Is there a gap in a qubit chain with the moves 0101 ↔ 1101 and 1001 ↔ 1111?

Each site of an infinite chain has the states |0⟩, |1⟩, and H = Σhᵢ, where hᵢ acts on 4 consecutive sites as P₁ + P₂ + P₃, with orthogonal projectors on
P₁: 3|0101⟩ − |1101⟩
P₂: 2|1001⟩ − 3|1111⟩
P₃: |0111⟩
Bound Δ, the infimum of the positive spectrum over all finite defects and domain walls between zero-energy states.

All bounds are rounded outwards (lower ones down, upper ones up). The percentage width comes from the printed bounds, as does the percentage after “at least”, which is rounded down.

Up to period 3, the repeating pattern on which no term acts is 0.

Upper bounds. H maps a finite defect in such patterns only to other shapes and positions of it, and any positive level among these is at least Δ. A search of hundreds of defects for low levels gave these examples:
- …000 101 000… and …000 1101 000… form a closed class, which stays in place. On it 10H = [[9,−3], [−3,1]]. Here there is 1 zero mode, and the next level is 1.
- …000 1001 000… and …000 1111 000… form a closed class, which stays in place. On it 13H = [[4,−6], [−6,22]]. Here the lowest level is (13 − 3√13)/13 ≤ 0.1680.
- …000 10011 000…, …000 11111 000… and …000 11001 000… form a closed class, which stays in place. On it 13H = [[4,−6,0], [−6,31,−6], [0,−6,4]]. Here the lowest level is (35 − 3√113)/26 ≤ 0.1196.
- …000 10101 000… reaches more than 1000 shapes. Keeping 3, 10, 40, 200, 1000 of them, always adding the narrowest neighbour (widths up to 6, 7, 9, 11, 14), and minimizing ⟨H²⟩/⟨H⟩, which ignores zero modes, gives Δ ≤ 0.905, 0.0442, 0.015569, 0.015569, 0.015569.

On 5 sites, h₁+h₂ splits the strings on which it acts into connected classes:
00101 01101 (and 4 more with this spectrum): [[9,−3], [−3,1]]/10, eigenvalues 0, 1
00111 (and 2 more with this spectrum): 1
01001 01111: [[4,−6], [−6,22]]/13, characteristic polynomial 13x² − 26x + 4, eigenvalues (13 − 3√13)/13, (13 + 3√13)/13
10011 11001 11111: [[4,0,−6], [0,4,−6], [−6,−6,18]]/13, eigenvalues 0, 4/13, 22/13

On 7 sites, h₁+h₂+h₃+h₄ has these lowest classes:
0001001 0001111 (and 3 more with this spectrum): [[4,−6], [−6,22]]/13, characteristic polynomial 13x² − 26x + 4, eigenvalues (13 − 3√13)/13, (13 + 3√13)/13
0010011 0011001 0011111 (and 2 more with this spectrum): [[4,0,−6], [0,4,−6], [−6,−6,31]]/13, characteristic polynomial (13x − 4)(13x² − 35x + 4), eigenvalues (35 − 3√113)/26, 4/13, (35 + 3√113)/26
the 14 strings connected to 0010101: eigenvalues 0.00148, 0.116, (10 − √10)/10, 0.744, …
0101010 0111010 1001010 1011010 1101010 1111010 (and 1 more with this spectrum): [[234,−39,0,0,−39,0], [−39,143,0,0,0,0], [0,0,157,−39,0,−60], [0,0,−39,13,0,0], [−39,0,0,0,130,−39], [0,0,−60,0,−39,103]]/130, eigenvalues 0.000211, 0.418, 0.914, 1.09, …
1001001 1001111 1100111 1110011 1111001 1111111: [[8,−6,0,0,−6,0], [−6,26,0,0,0,−6], [0,0,17,0,0,−6], [0,0,0,4,0,−6], [−6,0,0,0,13,−6], [0,−6,−6,−6,−6,36]]/13, eigenvalues 0.124, 0.263, 1.12, 1.26, …
1001110 1100110 1110010 1111110: [[17,0,0,−6], [0,4,0,−6], [0,0,4,−6], [−6,−6,−6,27]]/13, characteristic polynomial (13x − 4)(169x³ − 624x² + 527x − 36), eigenvalues 0.0748, 4/13, 1.16, 2.46

Lower bounds. Let εₘ be the least nonzero level of m consecutive terms with open ends. Terms more than 3 apart commute, so their products are ≥ 0, and ‖h‖ ≤ 1. Squaring the block and adding its translates, as Knabe did, then gives Δ ≥ (mεₘ − 3²)/(m − 3), which no length below makes positive. More flexibly, a semidefinite program makes Σᵢⱼhᵢhⱼ/(m − |i − j|) − γΣhᵢ/m + Y⊗1 − 1⊗Y ≥ 0 on the block, where Y acts on the excited states of m − 1 terms, within each class of strings that they connect. Over all translates Y cancels and only distant products are missing, so H² ≥ γH and Δ ≥ γ.
m | largest matrix | εₘ ≥ | in the class of | unknowns in Y | γ | seconds
4 | 14 | 0.000211 | 0101010 | 64 | fails (≈ −0.20) | 0.04
5 | 28 | 0.000211 | 01010100 | 256 | 0.00747 | 0.3
6 | 56 | 0.000211 | 010101000 | 940 | 0.015525 | 0.9
7 | 112 | 0.000211 | 0101010000 | 3459 | 0.015557 | 12
8 | 224 | 0.000211 | 01010100000 | – | not run | 0.2

What mattered at m = 6. Each version of that inequality is limited by a worst block state (uncertified), whose products at distance 0, 1, … add up to about the best γ, in units of its energy. With Y = 0 it has 50, ≈0, 50, ≈0, ≈0, ≈0% of its energy on successive terms (averaged over degenerate states), whereas Y forces equal shares.
version | % of its energy in the leading parts of h | products by distance | γ
Y = 0 | P₁: 95, P₃: 4, P₂: 1 | 1.000, ≈0, −1.500, ≈0, ≈0, ≈0 | none
no products beyond distance 3 | P₂: 44, P₃: 40, P₁: 16 | 1.000, −0.072, −0.922, −0.029 | none
full | P₂: 50, P₃: 35, P₁: 15 | 1.0000, −0.0697, −0.9314, −0.0015, 0.0181, ≈0 | 0.015525

So 0.015557 ≤ Δ ≤ 0.015569, a width of 0.077% of the upper bound. The level ε₈ ≤ 0.000212, with 50, ≈0, 50, ≈0, ≈0, ≈0, ≈0, ≈0% of its energy on successive terms (averaged over its degenerate states), lies at least 98% below Δ: the ends put it inside the bulk gap.